Bazley's projection for a perturbed oscillator in four dimensions

(a) A particle in four dimensions has H = −∇² + V with V = V₀ + P, V₀ = r² and P = 6/r⁶ (ħ²/2m = 1). E₀ is its lowest energy. Bound E₀ from below using only matrix elements of 1/P.
(b) As in (a), with V₀ = 4r².

Bounds are rounded outwards (lower ones down, upper ones up). Gaps and percentages come from the rounded numbers as printed.

(a) The ground state has no node, so work among radial states. Here ∇²ψ = ψ″ + 3ψ′/r, with weight r³.

With V₀ alone the levels are eₙ = 4n + 4, so E₀ ≥ 4. As P > 0, Cauchy–Schwarz gives P ≥ Σ|φᵢ⟩(M⁻¹)ᵢⱼ⟨φⱼ| over the first few eigenfunctions, with Mᵢⱼ = (φᵢ, φⱼ/P). This leaves all other levels unmoved. Here 1/P = r⁶/6. In units of ‖φ₀‖², integrals are averages over e^(−r²), with ⟨rⁿ⁺²⟩/⟨rⁿ⟩ = (n + 4)/2.

Start with φ₀ = e^(−r²/2):
  M₀₀ = ⟨r⁶/6⟩ = 4
The lowest level moves to 4 + 1/4 = 17/4, which is under e₁ = 8 and so bounds E₀.

Add φ₁ = (1 − r²/2)e^(−r²/2), of energy 8 and squared norm 1/2:
  M₀₁ = ⟨r⁶/6 − r⁸/12⟩ = 4 − 10 = −6
  M₁₁ = ⟨r⁶/6 − r⁸/6 + r¹⁰/24⟩ = 4 − 20 + 30 = 14
On this span the operator is diag(e) + M⁻¹diag(‖φ‖²) = [[47/10, 3/20], [3/10, 81/10]]. Its characteristic equation 40E² − 512E + 1521 = 0 has no root below 4.68, which is under e₂ = 12 and so bounds E₀.

Add φ₂ = (1 − r² + r⁴/6)e^(−r²/2), of energy 12 and squared norm 1/3:
  M₀₂ = ⟨r⁶/6 − r⁸/6 + r¹⁰/36⟩ = 4 − 20 + 20 = 4
  M₁₂ = ⟨r⁶/6 − r⁸/4 + r¹⁰/9 − r¹²/72⟩ = 4 − 30 + 80 − 70 = −16
  M₂₂ = ⟨r⁶/6 − r⁸/3 + 2r¹⁰/9 − r¹²/18 + r¹⁴/216⟩ = 4 − 40 + 160 − 280 + 560/3 = 92/3
On this span the operator is diag(e) + M⁻¹diag(‖φ‖²) = [[53/10, 9/20, 1/10], [9/10, 42/5, 1/10], [3/10, 3/20, 241/20]]. Its characteristic equation 800E³ − 20600E² + 167324E − 425025 = 0 has no root below 5.17, which is under e₃ = 16 and so bounds E₀.

Upper bound. Take ψ = (r² + 4r⁴)φ with φ = e^(−3r²/4). Averaging over the normalized φ², ⟨rⁿ⁺²⟩/⟨rⁿ⟩ = (n + 4)/3, so ⟨1/r²⟩ = 3/2, ⟨r²⟩ = 4/3, ⟨r⁴⟩ = 8/3, ⟨r⁶⟩ = 64/9, ⟨r⁸⟩ = 640/27 and ⟨r¹⁰⟩ = 2560/27. Then
  norm = ⟨16r⁸ + 8r⁶ + r⁴⟩ = 10240/27 + 512/9 + 8/3 = 11848/27
  kinetic = ⟨36r¹⁰ − 174r⁸ + 745r⁶/4 + 58r⁴ + 4r²⟩ = 10240/3 − 37120/9 + 11920/9 + 464/3 + 16/3 = 2320/3
  potential = ⟨16r¹⁰ + 8r⁸ + r⁶ + 96r² + 48 + 6/r²⟩ = 40960/27 + 5120/27 + 64/9 + 128 + 48 + 9 = 17089/9
and E₀ ≤ (2320/3 + 17089/9)/(11848/27) = 72147/11848 < 6.09.

So 5.17 ≤ E₀ ≤ 6.09, a gap of 48% of the shift that P causes (1.91). Numerically (uncertified) E₀ ≈ 5.905. On the same scale the lower bounds 4.00, 4.25, 4.68 and 5.17 miss it by 100%, 87%, 64% and 38%, and the upper by 9.7%.

(b) With V₀ alone the levels are eₙ = 2(4n + 4), so E₀ ≥ 8. Here 1/P = r⁶/6. In units of ‖φ₀‖², integrals are averages over e^(−2r²), with ⟨rⁿ⁺²⟩/⟨rⁿ⟩ = (n + 4)/4.

Start with φ₀ = e^(−r²):
  M₀₀ = ⟨r⁶/6⟩ = 1/2
The lowest level moves to 8 + 2 = 10, which is under e₁ = 16 and so bounds E₀.

Add φ₁ = (1 − r²)e^(−r²), of energy 16 and squared norm 1/2:
  M₀₁ = ⟨r⁶/6 − r⁸/6⟩ = 1/2 − 5/4 = −3/4
  M₁₁ = ⟨r⁶/6 − r⁸/3 + r¹⁰/6⟩ = 1/2 − 5/2 + 15/4 = 7/4
On this span the operator is diag(e) + M⁻¹diag(‖φ‖²) = [[68/5, 6/5], [12/5, 84/5]]. Its characteristic equation 5E² − 152E + 1128 = 0 has no root below 12.86, which is under e₂ = 24 and so bounds E₀.

Add φ₂ = (1 − 2r² + 2r⁴/3)e^(−r²), of energy 24 and squared norm 1/3:
  M₀₂ = ⟨r⁶/6 − r⁸/3 + r¹⁰/9⟩ = 1/2 − 5/2 + 5/2 = 1/2
  M₁₂ = ⟨r⁶/6 − r⁸/2 + 4r¹⁰/9 − r¹²/9⟩ = 1/2 − 15/4 + 10 − 35/4 = −2
  M₂₂ = ⟨r⁶/6 − 2r⁸/3 + 8r¹⁰/9 − 4r¹²/9 + 2r¹⁴/27⟩ = 1/2 − 5 + 20 − 35 + 70/3 = 23/6
On this span the operator is diag(e) + M⁻¹diag(‖φ‖²) = [[92/5, 18/5, 4/5], [36/5, 96/5, 4/5], [12/5, 6/5, 122/5]]. Its characteristic equation 25E³ − 1550E² + 31048E − 198672 = 0 has no root below 13.68, which is under e₃ = 32 and so bounds E₀.

Upper bound. Take ψ = (r² + 15r⁴/2)φ with φ = e^(−5r²/4). Averaging over the normalized φ², ⟨rⁿ⁺²⟩/⟨rⁿ⟩ = (n + 4)/5, so ⟨1/r²⟩ = 5/2, ⟨r²⟩ = 4/5, ⟨r⁴⟩ = 24/25, ⟨r⁶⟩ = 192/125, ⟨r⁸⟩ = 384/125 and ⟨r¹⁰⟩ = 4608/625. Then
  norm = ⟨225r⁸/4 + 15r⁶ + r⁴⟩ = 864/5 + 576/25 + 24/25 = 984/5
  kinetic = ⟨5625r¹⁰/16 − 4125r⁸/4 + 2725r⁶/4 + 110r⁴ + 4r²⟩ = 2592 − 3168 + 5232/5 + 528/5 + 16/5 = 2896/5
  potential = ⟨225r¹⁰ + 60r⁸ + 4r⁶ + 675r²/2 + 90 + 6/r²⟩ = 41472/25 + 4608/25 + 768/125 + 270 + 90 + 15 = 278043/125
and E₀ ≤ (2896/5 + 278043/125)/(984/5) < 14.25.

So 13.68 ≤ E₀ ≤ 14.25, a gap of 9.6% of the shift that P causes (5.93). Numerically (uncertified) E₀ ≈ 13.932. On the same scale the lower bounds 8.00, 10.00, 12.86 and 13.68 miss it by 100%, 66%, 18% and 4.2%, and the upper by 5.4%.